Which operators carry a lower bound: 6 electrons in 5 orbitals of thioformamide

Thioformamide (CH₃NS, SMILES NC=S). It lies in the xy plane. Bond lengths in Å: N–C 1.34; C–S 1.63. We keep 6 electrons in 5 localized RHF/cc-pVDZ orbitals, and freeze the other 26. Filled in the mean field: 1 = σ(C–S), 2 = πz(C–S), 3 = p(S). Empty: 4 = πz*(N–C–S), 5 = σ*(C–S).

Let a_p and b_p remove an up and a down electron from orbital p, and E_pq = a_p†a_q + b_p†b_q. Then H = Σ h_pq E_pq + ½ Σ (pq|rs) (E_pq E_rs − δ_qr E_ps) is defined by these rounded integrals, with h_pq = h_qp and (pq|rs) = (qp|rs) = (rs|pq). Any others are set to zero. That can drop small repulsion integrals. With that and the rounding, this H is only a model of the active space. Energies are in millihartree.
h11 = −3152, h22 = −2370, h33 = −2307, h44 = −1944, h55 = −2081, h13 = −10, h15 = 56, h24 = −59, h35 = −9
(11|11) = 696, (11|22) = 443, (11|33) = 402, (11|44) = 455, (11|55) = 562, (22|22) = 415, (22|33) = 381, (22|44) = 361, (22|55) = 414, (33|33) = 455, (33|44) = 303, (33|55) = 397, (44|44) = 467, (44|55) = 420, (55|55) = 516
(12|12) = 47, (13|13) = 27, (14|14) = 25, (15|15) = 121, (23|23) = 20, (24|24) = 86, (25|25) = 24, (34|34) = 6, (35|35) = 23, (45|45) = 27
(11|13) = 3, (11|15) = 64, (11|24) = −46, (11|35) = 2, (22|15) = −18, (22|24) = 28, (22|35) = 2, (33|15) = −57, (33|24) = 57, (33|35) = 2, (44|13) = 3, (44|15) = 80, (44|24) = −76, (55|15) = 36, (55|24) = −16, (55|35) = 2
(12|14) = −18, (12|25) = −11, (12|45) = −30, (13|35) = −20, (14|25) = −14, (14|45) = 19, (15|24) = −77, (23|34) = 10

E₀ is the lowest energy of this finite-basis H for 6 electrons with total spin 0. ⟨H⟩ is linear in the moments γ_pq = ⟨E_pq⟩ and Γ(pq|rs) = ⟨E_pq E_rs⟩ − δ_qr γ_ps, the spin-free one- and two-electron reduced density matrices (RDMs). As H is real, we can take the state to be real, with γ_pq = γ_qp and Γ(pq|rs) = Γ(rs|pq) = Γ(qp|sr). Minimizing ⟨H⟩ over all values of the moments that meet a chosen set of necessary conditions is a semidefinite program, and gives a lower bound (the variational 2-RDM method, or bootstrap).

Our operators are the excitations E_pq, the triplet excitations M_pq = √6 b_p†a_q, the singlet pairs S_pq = b_q a_p + b_p a_q, the triplet pairs T_pq = √6 a_q a_p, the hole pairs S† and T†, and c_p = √2 a_p and c†. The square roots only clear fractions. Averaging a state over all directions of its spin leaves γ and Γ unchanged, so we always do so, for trial states too. Then γ and Γ determine the averages of our operators' products. Normal ordering gives
⟨E_pq†E_rs⟩ = δ_pr γ_qs + Γ(qp|rs)
⟨M_pq†M_rs⟩ = 3δ_pr γ_qs − Γ(qp|rs) − 2Γ(qs|rp)
⟨S_pq†S_rs⟩ = Γ(pr|qs) + Γ(ps|qr)
⟨T_pq†T_rs⟩ = Γ(pr|qs) − Γ(ps|qr)
For holes, add 2δ_pq w_rs + 2δ_rs w_pq − δ_ps w_rq − δ_rq w_ps to each Γ(pq|rs), where w = δ − γ.

The N-representability conditions that we impose are:
- Sum rules, two for the number of electrons and one for the total spin: R = Σ γ_pp − 6, R_pq = Σ_r Γ(pq|rr) − 5γ_pq and V_pq = Σ_r Γ(pr|rq) + γ_pq are zero.
- Box bounds: 0 ≤ γ_pp ≤ 2, 0 ≤ Γ(pp|qq) ≤ 4, and any other γ is within ±1 and Γ within ±2.
- ⟨A†A⟩ ≥ 0 for each single operator A above.
- The square O†O has ⟨O†O⟩ ≥ 0 for every real combination O of the operators in a chosen basis, so that their moment matrix ⟨A†B⟩ is positive semidefinite. It has a block for each type of operator, and the constant 1 counts as type E. Complete blocks give the P (S, T), Q (S†, T†) and G (E, M) conditions.

This H is small enough to diagonalize, so we do that first. To make a trial state, we take the main kets of the exact lowest state, and optimize and round their amplitudes. This trial state, which we don't normalize, gives an upper bound. In its kets, pq creates the singlet pair a_p†b_q† + a_q†b_p†, and pp creates a_p†b_p†.
ψ = 500|11 22 33⟩ − 61|11 33 44⟩ − 29|22 33 55⟩ − 25|11 24 33⟩ + 19|15 24 33⟩ − 10|11 33 55⟩ − 9|11 22 55⟩ − 9|12 33 45⟩ − 7|22 33 44⟩ + 6|15 33 44⟩ + 6|33 44 55⟩ − 5|15 22 33⟩
Its energy is U ≈ −9408.661, and its correlation energy, counted from its first ket, is 33. The orbitals hold 1.98, 1.96, 2.00, 0.04 and 0.02 electrons. By the gap we mean U minus the lower bound, and by a gain or loss a rise or fall of the lower bound. We also use E₀ to judge our progress and decide when to stop.

We start with all 111 operators in the basis. The bound is then −9409.657, and the gap is 0.996. Adding the T1 and T2 conditions as well, ⟨O†O + OO†⟩ ≥ 0 for every cubic O, would leave 0.078. The question is which of our operators the bound needs, if we let the gap grow to a limit of about 6.6. Choices are made before rounding, and ties or very near ties are broken arbitrarily. Gains, losses and computed bounds follow from the rounded gaps, so a very small gain or loss shows as zero. Moments, matrix entries, weights and other diagnostics are each rounded from unrounded values, so they can disagree in the last digits, or show as zero when small. Numbers are computed in floating point unless they are called proved. Proved bounds are rounded outwards, and the windows between them come from the printed numbers, as do percentages. By the minimizer we mean the optimal moments, taken near their analytic centre if they aren't unique.

Leaving aside the smallest blocks:
block | operators | gap without it | gap with no other block
E | 26 | 70.0 | 30.3
M | 25 | 2.041 | 109.2
S | 15 | 1.840 | 1446
S† | 15 | 3.07 | 1278
T | 10 | 0.996 | 4118
T† | 10 | 1.628 | 4107

The dual solution is a certificate: it writes ⟨H⟩ as the bound plus nonnegative terms, such as weighted squares. A term's slack is its value in ψ, so the slacks add up to the gap and show where the bound, or ψ, falls short. In a tight certificate, an operator's square can therefore have a large weight only if the operator nearly annihilates ψ. A certificate's split into squares isn't unique, so squares that we quote in different places can come from different splits.

These are some of the certificate's main squares:
weight | operator | slack
421 | E15 − 0.26 E24 + 0.18 E44 − 0.37 + … | 0.24
94 | E24 − 0.3 E55 − 0.3 E11 + 0.71 + … | 0.19
80 | E12 − 0.67 E54 + 0.43 E45 − 0.31 E21 + … | 0.04
72 | S11† + 0.37 S22† + 0.21 S33† − 0.1 S35† + … | 0.02
32 | M15 − 0.98 M24 − 0.51 M44 − 0.31 M55 + … | 0.07
Since E15 puts an electron into the nearly full σ(C–S), it nearly annihilates ψ, and its square averages to only 0.025 there.
The sum E11 + E55 counts the electrons in σ(C–S) and σ*(C–S) together, and that number fluctuates much less than its parts: its variance is 0.0036 in ψ, against 0.026 for E55 alone.
Since E12 puts an electron into the nearly full σ(C–S), it nearly annihilates ψ, and its square averages to only 0.018 there.

Losses from leaving out sum rules instead: the R_pp → 0.000; the other R_pq → 0.000; the spin rules → 0.304; all but R → 0.383.

We first remove the whole of blocks T, c and c†, which leaves a gap of 0.996. We then try removing each operator in turn, and drop E23, E32, E33, E34, E43, M13, M22, M23, M31, M32, M33, M34, M35, M41, M43, M52, M53, S12, S13, S14, S23, S25, S34, S35, S45, T12†, T13†, T14†, T23†, T25†, T34†, T35† and T45†, which add little. That leaves a gap of 1.020. From here we remove one operator at a time. Removing an operator is like adding an infinite ε to its diagonal entry in the moment matrix. As ε grows, the bound falls at the rate Z, the operator's diagonal entry in the certificate's Gram matrix. But Z shrinks as other operators take over, at first over the range r = −Z/(dZ/dε). So Zr is a rough guide to the loss. It is usually too low, and far too low if the others can't take over fully. One extra solve gives Z and r for every operator, from the interior-point solver's Hessian on the central path at a barrier weight of gap/200. The first time, we try every removal by solving again. After that we try the four with the least Zr, five at random, and those that lost least when last tried. We take the one that loses least, and the tables show it with a random sample of the others that we tried.

Next we remove these, with the gap after each: S25† → 1.030; S14† → 1.036; S15 → 1.043; S35† → 1.053; S12† → 1.062; S45† → 1.062.

With 52 operators left, the gap is 1.062. We try 10 removals, and show 7.
operator | Z | r | Zr | loss
E11 | 38 | 0.0095 | 0.36 | 1.029
E31 | 70 | 0.0040 | 0.28 | 0.294
E52 | 0.15 | 0.84 | 0.13 | 0.246
S24 | 3.5 | 0.0071 | 0.025 | 0.051
S13† | 8.8 | 0.0010 | 0.009 | 0.025
S23† | 41 | 0.0012 | 0.049 | 0.019
S34† | 3.4 | 0.0051 | 0.017 | 0.019
We remove S23†, which puts a singlet pair into πz(C–S) and p(S). That makes the constant matter more: its loss rises from 1.073 to 4.72.
The new minimizer has Γ(24|33) = −0.176 (−0.169 in ψ; coefficient 114 in ⟨H⟩, counting every term with this moment). For A = S23† and B = S34†,
⟨A†A⟩ = 2 − γ22 − γ33 + Γ(22|33) + Γ(23|32) = 0
⟨A†B⟩ = −γ24 + Γ(23|34) + Γ(24|33) = −0.0016, ⟨B†B⟩ = 2 − γ33 − γ44 + Γ(33|44) + Γ(34|43) = 0.0031
So O = A + 0.4B has ⟨O†O⟩ = −0.00078, against 0.00010 in ψ.

Next we remove S34†, which leaves a gap of 1.081.

With 50 operators left, the gap is 1.081. We try 10 removals, and show 6.
operator | Z | r | Zr | loss
E11 | 45 | 0.015 | 0.68 | 2.84
S22 | 0.26 | 1.0 | 0.26 | 0.805
S13† | 8.8 | 0.0010 | 0.009 | 0.024
S15† | 1.7 | 0.020 | 0.034 | 0.053
S22† | 12 | 0.013 | 0.16 | 34.6
S24† | 2.2 | 0.0064 | 0.014 | 2.81
We remove S13†, which puts a singlet pair into σ(C–S) and p(S). That makes the constant matter more: its loss rises from 4.72 to 6.56.
The new minimizer has Γ(11|13) = 0.010 (0.000 in ψ; coefficient 6 in ⟨H⟩). For A = S13†, B = S11† and C = S55†,
⟨A†A⟩ = 2 − γ11 − γ33 + Γ(11|33) + Γ(13|31) = 0
⟨A†B⟩ = −2γ13 + 2Γ(11|13) = 0.011, ⟨B†B⟩ = 4 − 4γ11 + 2Γ(11|11) = 0.016
⟨A†C⟩ = 2Γ(15|35) = 0.00, ⟨B†C⟩ = 2Γ(15|15) = −0.24, ⟨C†C⟩ = 4 − 4γ55 + 2Γ(55|55) = 3.94
So O = A − 0.9B − 0.05C has ⟨O†O⟩ = −0.019, against 0.0008 in ψ.

With 49 operators left, the gap is 1.105. We try 11 removals, and show 7.
operator | Z | r | Zr | loss
E55 | 30 | 0.017 | 0.51 | 2.08
M11 | 5.3 | 0.0094 | 0.050 | 0.050
M42 | 0.43 | 2.5 | 1.1 | 2.64
M45 | 2.0 | 0.013 | 0.026 | 0.035
S24 | 3.6 | 0.0069 | 0.025 | 0.057
S15† | 1.7 | 0.020 | 0.034 | 0.053
S44† | 0.29 | 1.5 | 0.44 | 1.270
We remove M45, which moves an electron from σ*(C–S) to πz*(N–C–S) and flips its spin.

Next we remove these, with the gap after each: M21 → 1.167; S24 → 1.205.

With 46 operators left, the gap is 1.205. We try 11 removals, and show 8.
operator | Z | r | Zr | loss
E13 | 4.4 | 0.013 | 0.057 | 0.188
E45 | 83 | 0.012 | 1.0 | 3.59
M11 | 7.6 | 0.014 | 0.11 | 0.140
M12 | 3.3 | 0.015 | 0.050 | 0.077
M25 | 2.0 | 0.017 | 0.034 | 0.040
S15† | 3.4 | 0.018 | 0.061 | 0.110
S22† | 15 | 0.010 | 0.15 | 35.0
S44† | 0.30 | 1.3 | 0.39 | 1.325
We remove M25, which moves an electron from σ*(C–S) to πz(C–S) and flips its spin.
The new minimizer has Γ(11|44) = 0.088 (0.077 in ψ). For A = M14, B = M25, C = M12 and D = M54,
⟨A†A⟩ = 3γ44 − 2Γ(11|44) − Γ(14|41) = 0.0154
⟨A†B⟩ = −2Γ(12|54) − Γ(14|52) = −0.0139, ⟨B†B⟩ = 3γ55 − 2Γ(22|55) − Γ(25|52) = 0.015
⟨A†C⟩ = 3γ24 − 2Γ(11|24) − Γ(12|41) = −0.0086, ⟨B†C⟩ = −3Γ(12|52) = −0.0006, ⟨C†C⟩ = 3γ22 − 2Γ(11|22) − Γ(12|21) = 0.041
⟨A†D⟩ = −Γ(14|45) − 2Γ(15|44) = 0.0254, ⟨B†D⟩ = −3Γ(25|45) = −0.008, ⟨C†D⟩ = −Γ(12|45) − 2Γ(15|42) = 0.040, ⟨D†D⟩ = 3γ44 − 2Γ(44|55) − Γ(45|54) = 0.125
So O = A + 0.6B + 0.5C − 0.3D has ⟨O†O⟩ = −0.0077, against 0.011 in ψ.

With 45 operators left, the gap is 1.245. We try 10 removals, and show 8.
operator | Z | r | Zr | loss
E12 | 58 | 0.0062 | 0.36 | 0.646
E13 | 4.5 | 0.013 | 0.059 | 0.193
E53 | 0.090 | 1.2 | 0.11 | 0.192
M12 | 2.7 | 0.017 | 0.046 | 0.075
M54 | 1.2 | 0.042 | 0.050 | 0.083
M55 | 8.1 | 0.015 | 0.12 | 0.172
S24† | 6.0 | 0.011 | 0.066 | 40.1
T15† | 115 | 0.023 | 2.6 | 0.981
We remove M12, which moves an electron from πz(C–S) to σ(C–S) and flips its spin. That makes E11 matter more: its loss rises from 15.32 to 127.8.
The new minimizer has Γ(11|44) = 0.093 (0.077 in ψ). For A = M14, B = M12 and C = M54,
⟨A†A⟩ = 3γ44 − 2Γ(11|44) − Γ(14|41) = 0.006
⟨A†B⟩ = 3γ24 − 2Γ(11|24) − Γ(12|41) = −0.014, ⟨B†B⟩ = 3γ22 − 2Γ(11|22) − Γ(12|21) = 0.049
⟨A†C⟩ = −Γ(14|45) − 2Γ(15|44) = 0.029, ⟨B†C⟩ = −Γ(12|45) − 2Γ(15|42) = 0.041, ⟨C†C⟩ = 3γ44 − 2Γ(44|55) − Γ(45|54) = 0.13
So O = A + 0.5B − 0.3C has ⟨O†O⟩ = −0.014, against 0.012 in ψ.

Next we remove these, with the gap after each: M14 → 1.337; M54 → 1.337.

With 42 operators left, the gap is 1.337. We try 10 removals, and show 6.
operator | Z | r | Zr | loss
E21 | 34 | 0.015 | 0.51 | 0.873
E25 | 111 | 0.019 | 2.1 | 1.555
E52 | 0.16 | 0.92 | 0.15 | 0.322
M55 | 6.6 | 0.016 | 0.11 | 0.147
S44 | 7.9 | 0.014 | 0.11 | 0.837
S15† | 4.1 | 0.019 | 0.078 | 0.133
We remove S15†, which puts a singlet pair into σ(C–S) and σ*(C–S).
The new minimizer has Γ(13|53) = 0.0022 (−0.0003 in ψ; coefficient −40 in ⟨H⟩) and Γ(35|35) = −0.052 (−0.035 in ψ; coefficient 23 in ⟨H⟩). For A = S33†, B = S15†, C = S24† and D = S55†,
⟨A†A⟩ = 4 − 4γ33 + 2Γ(33|33) = 0.0031
⟨A†B⟩ = 2Γ(13|53) = 0.0044, ⟨B†B⟩ = 2 − γ11 − γ55 + Γ(11|55) + Γ(15|51) = 0.020
⟨A†C⟩ = 2Γ(23|43) = −0.0032, ⟨B†C⟩ = Γ(12|54) + Γ(14|52) = 0.009, ⟨C†C⟩ = 2 − γ22 − γ44 + Γ(22|44) + Γ(24|42) = 0.028
⟨A†D⟩ = 2Γ(35|35) = −0.104, ⟨B†D⟩ = −2γ15 + 2Γ(15|55) = 0.066, ⟨C†D⟩ = 2Γ(25|45) = 0.01, ⟨D†D⟩ = 4 − 4γ55 + 2Γ(55|55) = 3.94
So O = A − 0.4B + 0.2C + 0.03D has ⟨O†O⟩ = −0.0030, against 0.0028 in ψ.

With 41 operators left, the gap is 1.470. We try 10 removals, and show 7.
operator | Z | r | Zr | loss
E13 | 7.7 | 0.027 | 0.21 | 5.69
E45 | 81 | 0.013 | 1.1 | 8.02
E53 | 0.12 | 1.3 | 0.16 | 0.252
M55 | 6.3 | 0.019 | 0.12 | 0.163
S33 | 0.059 | 2.8 | 0.17 | 0.248
S22† | 10 | 0.0067 | 0.067 | 34.7
S24† | 2.5 | 0.0078 | 0.020 | 40.0
We remove M55, which flips the spin in σ*(C–S). That makes the constant matter more: its loss rises from 29.5 to 70.4.

With 40 operators left, the gap is 1.633. We try 11 removals, and show 8.
operator | Z | r | Zr | loss
E11 | 67 | 0.031 | 2.1 | 167.0
E31 | 53 | 0.0040 | 0.21 | 1.85
E53 | 0.13 | 1.3 | 0.17 | 0.237
M11 | 0.91 | 0.027 | 0.025 | 0.068
S33 | 0.068 | 2.7 | 0.18 | 0.303
S44 | 11 | 0.010 | 0.11 | 0.745
S22† | 11 | 0.010 | 0.11 | 35.4
S44† | 0.31 | 1.9 | 0.59 | 1.46
We remove M11, which flips the spin in σ(C–S). That makes the constant matter more: its loss rises from 70.4 to 276.2.
The new minimizer has Γ(24|44) = 0.020 (0.014 in ψ; coefficient −152 in ⟨H⟩) and Γ(11|44) = 0.097 (0.077 in ψ). For A = M24, B = M11, C = M44 and D = M42,
⟨A†A⟩ = 3γ44 − 2Γ(22|44) − Γ(24|42) = 0.10270
⟨A†B⟩ = −Γ(11|24) − 2Γ(12|41) = −0.01419, ⟨B†B⟩ = 3γ11 − 3Γ(11|11) = 0.0322
⟨A†C⟩ = −3Γ(24|44) = −0.05852, ⟨B†C⟩ = −Γ(11|44) − 2Γ(14|41) = −0.0078, ⟨C†C⟩ = 3γ44 − 3Γ(44|44) = 0.0611
⟨A†D⟩ = −3Γ(24|24) = 0.7070, ⟨B†D⟩ = −Γ(11|24) − 2Γ(12|41) = −0.014, ⟨C†D⟩ = 3γ24 − 3Γ(24|44) = −0.314, ⟨D†D⟩ = 3γ22 − 2Γ(22|44) − Γ(24|42) = 5.81
So O = A + 0.5B + 0.5C − 0.09D has ⟨O†O⟩ = −0.0013, against 0.014 in ψ.

Next we remove E41, which leaves a gap of 1.925.

With 38 operators left, the gap is 1.925. We try 12 removals, and show 7.
operator | Z | r | Zr | loss
E12 | 129 | 0.027 | 3.5 | 113.7
E53 | 0.17 | 1.4 | 0.24 | 0.329
S11 | 0.23 | 1.9 | 0.44 | 0.740
S22 | 0.20 | 1.1 | 0.22 | 0.671
S33 | 0.067 | 2.5 | 0.17 | 0.229
S44 | 6.5 | 0.013 | 0.085 | 0.709
S24† | 8.8 | 0.012 | 0.11 | 40.0
We remove S33, which takes a singlet pair from p(S).
The new minimizer has Γ(35|35) = −0.079 (−0.03 in ψ; coefficient 23 in ⟨H⟩), Γ(11|11) = 1.97, Γ(13|13) = 0.00, Γ(15|15) = −0.116, Γ(33|33) = 1.99 and Γ(55|55) = 0.0081. For O = S55 + 0.06 S11 + 0.04 S33,
⟨O†O⟩ = 2Γ(55|55) + 0.0072Γ(11|11) + 0.0032Γ(33|33) + 0.24Γ(15|15) + 0.16Γ(35|35) + 0.0096Γ(13|13) = 0.0162 + 0.0142 + 0.0064 − 0.0278 − 0.0126 + 0.0000 = −0.0036, against 0.0038 in ψ.

With 37 operators left, the gap is 2.154. We try 10 removals, and show 5.
operator | Z | r | Zr | loss
E15 | 410 | 0.47 | 193 | 163.6
E53 | 0.28 | 1.8 | 0.50 | 0.795
S11 | 0.19 | 1.9 | 0.36 | 0.630
S22 | 0.21 | 1.1 | 0.23 | 0.647
S44 | 7.6 | 0.015 | 0.11 | 0.686
We remove S11, which takes a singlet pair from σ(C–S).
The new minimizer has Γ(55|55) = 0.0033 (0.008 in ψ), Γ(11|11) = 1.97 and Γ(15|15) = −0.123. For O = S55 + 0.06 S11,
⟨O†O⟩ = 2Γ(55|55) + 0.0072Γ(11|11) + 0.24Γ(15|15) = 0.0066 + 0.0142 − 0.0295 = −0.0087, against 0.0030 in ψ.

Next we remove these, with the gap after each: S22 → 3.02; S44 → 3.02; S55 → 3.02.

With 33 operators left, the gap is 3.02. We try 10 removals, and show 8.
operator | Z | r | Zr | loss
E22 | 33 | 0.038 | 1.3 | 158.6
E42 | 7.9 | 3.8 | 30 | 52.0
E45 | 10 | 0.028 | 0.28 | 120.1
E51 | 4.0 | 1.9 | 7.6 | 14.92
E53 | 0.27 | 1.7 | 0.46 | 0.78
S24† | 10 | 0.028 | 0.28 | 40.3
T15† | 48 | 0.0080 | 0.38 | 0.58
T24† | 14 | 0.020 | 0.28 | 0.58
We remove T15†, which puts a triplet pair into σ(C–S) and σ*(C–S).
The new minimizer has Γ(12|54) = 0.019 (0.005 in ψ; coefficient −60 in ⟨H⟩) and γ55 = 0.023 (0.018 in ψ). For A = T15† and B = T24†,
⟨A†A⟩ = 6 − 3γ11 − 3γ55 + Γ(11|55) − Γ(15|51) = 0
⟨A†B⟩ = Γ(12|54) − Γ(14|52) = 0.017, ⟨B†B⟩ = 6 − 3γ22 − 3γ44 + Γ(22|44) − Γ(24|42) = 0.004
So O = A − 0.9B has ⟨O†O⟩ = −0.027, against less than 0.0001 in ψ.

Next we remove T24†, which leaves a gap of 3.60.

With 31 operators left, the gap is 3.60. We try 10 removals, and show 6.
operator | Z | r | Zr | loss
E13 | 14 | 0.022 | 0.31 | 6.65
E21 | 7.4 | 0.017 | 0.13 | 0.39
E31 | 50 | 0.013 | 0.65 | 1.93
E53 | 0.28 | 1.7 | 0.48 | 0.75
M44 | 6.3 | 0.10 | 0.63 | 0.99
S24† | 7.9 | 0.033 | 0.26 | 40.3
We remove E21, which moves an electron from σ(C–S) to πz(C–S).
The new minimizer has Γ(25|54) = 0.003 (−0.001 in ψ; coefficient 0 in ⟨H⟩) and Γ(45|54) = −0.003 (0.001 in ψ; coefficient 27 in ⟨H⟩). For A = E45, B = E25 and C = E21,
⟨A†A⟩ = γ55 + Γ(45|54) = 0.018
⟨A†B⟩ = Γ(25|54) = 0.0027, ⟨B†B⟩ = γ55 + Γ(25|52) = 0.004
⟨A†C⟩ = Γ(12|45) = 0.028, ⟨B†C⟩ = γ15 + Γ(12|25) = −0.009, ⟨C†C⟩ = γ11 + Γ(12|21) = 0.043
So O = A − 0.9B − 0.7C has ⟨O†O⟩ = −0.013, against 0.0046 in ψ.

With 30 operators left, the gap is 3.99. We try 11 removals, and show 8.
operator | Z | r | Zr | loss
E13 | 15 | 0.020 | 0.30 | 6.53
E15 | 381 | 0.26 | 99 | 174.4
E25 | 153 | 0.052 | 8.0 | 111.6
E35 | 86 | 0.038 | 3.3 | 11.88
E52 | 0.60 | 1.9 | 1.1 | 2.20
E53 | 0.30 | 1.7 | 0.51 | 0.82
M51 | 0.37 | 4.0 | 1.5 | 2.90
S24† | 10 | 0.038 | 0.38 | 112.4
We remove E53, which moves an electron from p(S) to σ*(C–S). That makes S55† matter more: its loss rises from 3.40 to 46.3.
The new minimizer has Γ(35|35) = −0.151 (−0.03 in ψ; coefficient 23 in ⟨H⟩), γ33 = 1.99, γ55 = 0.021 and Γ(35|53) = −0.020. For O = E35 + 0.1 E53,
⟨O†O⟩ = [γ55 + Γ(35|53)] + 0.01[γ33 + Γ(35|53)] + 0.2Γ(35|35) = 0.0010 + 0.0197 − 0.0302 = −0.0095, against 0.013 in ψ.

With 29 operators left, the gap is 4.81. We try 12 removals, and show 7.
operator | Z | r | Zr | loss
E31 | 45 | 0.011 | 0.50 | 6.29
E52 | 0.63 | 1.9 | 1.2 | 2.04
E55 | 74 | 0.037 | 2.7 | 404
M42 | 0.48 | 3.9 | 1.9 | 4.22
M44 | 6.1 | 0.084 | 0.51 | 1.09
M51 | 0.37 | 3.9 | 1.4 | 2.71
S24† | 6.9 | 0.036 | 0.25 | 112.3
We remove M44, which flips the spin in πz*(N–C–S). That makes the constant matter more: its loss rises from 310 to 405.
The new minimizer has Γ(24|44) = 0.038 (0.014 in ψ; coefficient −152 in ⟨H⟩), Γ(22|44) = 0.059 (0.02 in ψ), Γ(44|44) = 0.044 (0.030 in ψ), γ44 = 0.070 and Γ(24|42) = 0.00. For O = M44 + 0.9 M24,
⟨O†O⟩ = [3γ44 − 3Γ(44|44)] + 0.81[3γ44 − 2Γ(22|44) − Γ(24|42)] − 5.4Γ(24|44) = 0.078 + 0.075 − 0.205 = −0.052, against 0.041 in ψ.

Every removal that we try now would take the gap past our limit, so we stop. A check of all the removals shows that the cheapest, of E52, would raise it to 7.95. We end with these 28 operators, for which the bound is −9414.56 and the gap is 5.90:
Block E: all but E21, E23, E32, E33, E34, E41, E43 and E53
Block M: M15, M24, M42, M51
Block S†: S11†, S22†, S24†, S33†, S44†, S55†

Losses don't add. Two operators that can stand in for each other lose more together than the sum, and two that need each other lose less. We try a random 40 of the 270 pairs that share an orbital or a block. These are the three that lose most relative to the sum, the two that lose least, and two more at random:
A | B | without A | without B | without both
1 | E44 | 405 | 818 | 836
E12 | E45 | 280.1 | 239.6 | 396
E12 | M24 | 280.1 | 3.31 | 399
E31 | E52 | 6.45 | 2.05 | 38.8
E42 | E51 | 54.7 | 15.56 | 256.4
E42 | E54 | 54.7 | 57.0 | 94.3
E44 | S24† | 818 | 113.3 | 1248

For comparison, a greedy search upwards from an empty basis picks these, with the gap after each: E11, E15, E24 and E33 → 3167; E44 → 2502; E51 → 2040; E55 → 1725; E42 → 1535; the constant → 1386; M12, M14, M21 and M45 → 900; M25 → 722; M54 → 553; M52 → 447; M41 → 395; E13 and E31 → 308; E35 → 191.5; E53 → 149.3; E23, E32 and E34 → 68.4; E43 → 57.0; M15, M24 and M42 → 29.17.

For a proof in whole numbers, we take the conditions that we chose, and leave out operators or split blocks wherever that loses little. We then search for whole numbers near their sum-of-squares certificate for 20⟨H⟩, by lattice reduction and simulated annealing, having found nothing good enough for 4⟨H⟩ or 10⟨H⟩. Each Gram matrix Z below is given by its lower triangle. It is positive semidefinite, since in Gaussian elimination no pivot is negative, and a zero pivot has only zeros beside it, and so Σ Z_AB ⟨A†B⟩ ≥ 0.

1: 17327
E15: −5595 7751
E24: 6553 −2020 2706
E44: −5694 2352 −2391 2221
E11: −5052 2194 −1660 1416 1826
E55: −4042 1712 −1166 891 1689 1768
E35: 17 0 0 −40 0 0 1275
E22: −3368 592 −1514 1347 645 293 0 977
E31: −238 0 0 56 134 66 −323 −15 602
E13: 112 3 0 4 −74 −66 −400 15 −152 275
E42: 1298 −993 512 −509 −400 −294 0 −236 0 0 157
E51: −1004 700 −399 388 303 225 0 188 −3 0 −115 85
Pivots: 17327, 5944, 226, 38, 18, 13, 1012, 0.11, 250, 11, 0.23, 0.01

E12: 3885
E25: −220 3679
E14: −560 −280 1331
E54: −1790 −39 457 882
E45: −600 −262 380 240 517
E52: −143 124 16 62 15 9
Pivots: 3885, 3667, 1224, 23, 3.2, 0.04

M15: 1304
M24: −587 265
M42: 102 −46 8
M51: −102 46 −8 8
Pivots: 1304, 0.76, 0.01, 0

S11†: 1052
S33†: 211 1026
S22†: 235 100 1024
S24†: −180 100 485 335
S44†: 125 30 105 20 21
S55†: 102 115 58 12 15 20
Pivots: 1052, 984, 969, 8.5, 0.02, 0.03

Single squares, with |O|² = O†O: 425|M33|² + 1561|S23†|² + 450|S13†|² + 235|S12†|² + 1068|T34†|² + 1270|T15†|²
Sum rules: −23202 R + 4433 R11 − 2280 R15 + 2902 R22 + 2280 R24 + 3157 R33 + 80 R35 + 1835 R44 + 4783 R55 − 1403 V11 − 154 V15 − 1777 V22 + 400 V24 + 616 V33 + 572 V44 − 1431 V55
Subtract the averages of all these from 20⟨H⟩. For example, these coefficients of 20⟨H⟩ split as follows:
Γ(11|24): −1840 = −4120 (E) + 2280 (sum rules)
Γ(12|21): 940 = 3885 (E) + 235 (single squares) − 3180 (sum rules)
Γ(13|31): 540 = 877 (E) + 450 (single squares) − 787 (sum rules)
Γ(15|15): 2420 = 1400 (E) + 612 (M) + 408 (S†)
Γ(15|24): −3080 = −2784 (E) − 296 (M)
Γ(23|32): 400 = 1561 (single squares) − 1161 (sum rules)
Γ(24|24): 1720 = 1024 (E) + 276 (M) + 420 (S†)
Γ(24|33): 2280 = 2280 (sum rules)
The remainder is −188301 + γ44 + 9Γ(22|55), which by the box bounds is at least −188301.
So E₀ ≥ −188301/20. The computed bound was −9414.56, so this shorter proof gives up 0.49.

With the trial state, we have proved −9415.05 ≤ E₀ ≤ −9408.66, a window of 6.39, or 19% of ψ's correlation energy. Our earlier diagonalization gave E₀ ≈ −9408.72, so the lower bound is off by 6.33 and the upper by 0.06.